Grand potential of free fermions on the simple cubic lattice with third neighbours at T = 1

The infinite simple cubic lattice with third neighbours has a site at each integer (r₁,r₂,r₃). Bonds join sites that differ by (1,0,0), (0,1,0), (0,0,1), (1,−1,−1), (1,−1,1), (1,1,−1) or (1,1,1). Spinless fermions hop with the one-particle matrix h, whose elements are −1 on every bond, at zero chemical potential. With Boltzmann's constant 1, bound W = −T ln 2 − Ω, where Ω is the grand potential per site.

Bounds are rounded outwards (lower ones down, upper ones up), and the gaps between them come from the printed numbers.

Over h's eigenvalues ε, Ω = ⟨ε⟩/2 − T⟨ln 2cosh(ε/2T)⟩. So W is the mean of g(x) = ln cosh((1/2)√x) over the spectrum of x = h². As a sum of T ln(1 + x/ν²) over Matsubara frequencies ν, g has derivatives of alternating sign. The largest absolute row sum of h is 14, so x ≤ 196.

Summing the squares in a row of hᵏ gives the diagonal of h²ᵏ.
h²: 14×1² = 14; h⁴: 14² + 12×6² + 6×5² + 36×2² + 8×1² = 930; h⁶: 6×75² + 8×60² + 24×33² + 24×15² + 6×13² + 24×12² + 24×6² + 48×3² + 8×1² = 99860.

For k = 0, 1, …, the moments mₖ = ⟨xᵏ⟩ begin 1, 14, 930, 99860, 12895330, 1829237004, 274993514796, 43029284658360. The means of (196 − x)xᵏ begin 182, 1814, 82420, 6677230, 698247676, 83536937988.

A Gauss, Radau or Lobatto rule replaces the spectrum by a few weighted nodes with the same moments up to order K, fixing none, one or both ends of x's range as nodes. The others are the roots of a polynomial that is orthogonal under the weight which vanishes at those ends. The rule integrates a Hermite interpolant of g, whose remainder has one sign, so rules with a node at 0 give lower bounds and the others upper bounds.
K = 1: Lobatto gives (13/14) g(0) + (1/14) g(196), so W ≥ 0.450.
   Gauss gives g(14), so W ≤ 1.202.
K = 2: Radau gives (367/465) g(0) + (98/465) g(465/7), so W ≥ 0.712.
   Radau gives 0.9783 g(907/91) + 0.02168 g(196) ≈ 0.907 + 0.137, so W ≤ 1.044.
K = 3: Lobatto gives 0.72487 g(0) + 0.26517 g(45.44) + 0.0099592 g(196) ≈ 0 + 0.710 + 0.063, so W ≥ 0.773.
   Gauss, from the roots of 367x² − 43420x + 266570, gives 0.92875 g(6.4960) + 0.0712504 g(111.815) ≈ 0.60972 + 0.32732, so W ≤ 0.938.
K = 4: Radau, from the roots of 26657x² − 4383241x + 101031865, gives 0.6380 g(0) + 0.3256 g(27.72) + 0.03637 g(136.7) ≈ 0 + 0.633 + 0.187, so W ≥ 0.820.
   Radau, from the roots of x² − 91.01x + 454.3, gives 0.8990 g(5.300) + 0.09578 g(85.71) + 0.005235 g(196) ≈ 0.4974 + 0.3770 + 0.0330, so W ≤ 0.908.

Gaps are relative to the last row's midpoint, W ≈ 0.861, and some odd K are skipped.
K | W ≥ | W ≤ | gap/W
5 | 0.836 | 0.885 | 5.7%
6 | 0.848 | 0.876 | 3.3%
7 | 0.853 | 0.869 | 1.9%
8 | 0.8569 | 0.8659 | 1.0%
10 | 0.8598 | 0.8629 | 0.36%
12 | 0.8608 | 0.8620 | 0.14%
14 | 0.86118 | 0.86158 | 0.046%
These rules and 14 exact moments took 0.2 s. The high-temperature series begins 7/4 − 155/32 + 4993/144 − 3131723/9216 ≈ −308.2, with growing terms. At K = 8, knowing only x ≤ 392 gives W ≤ 0.8677, and having no ceiling W ≤ 0.8688, which multiply the gap by 1.2 and 1.3.

Now reverse the hopping's sign on the (0,0,1) and (1,−1,−1) bonds.
h²: 14×1² = 14; h⁴: 14² + 48×2² + 14×1² = 402; h⁶: 8×30² + 6×27² + 6×9² + 36×6² + 90×3² + 14×1² = 14180.
The moments become 1, 14, 402, 14180, 554050, 23082444, …, first differing at m₂. With the same K for both models, it takes K = 3 to prove that this lowers Ω, by W ≥ 0.980 against the old bound, W ≤ 0.938.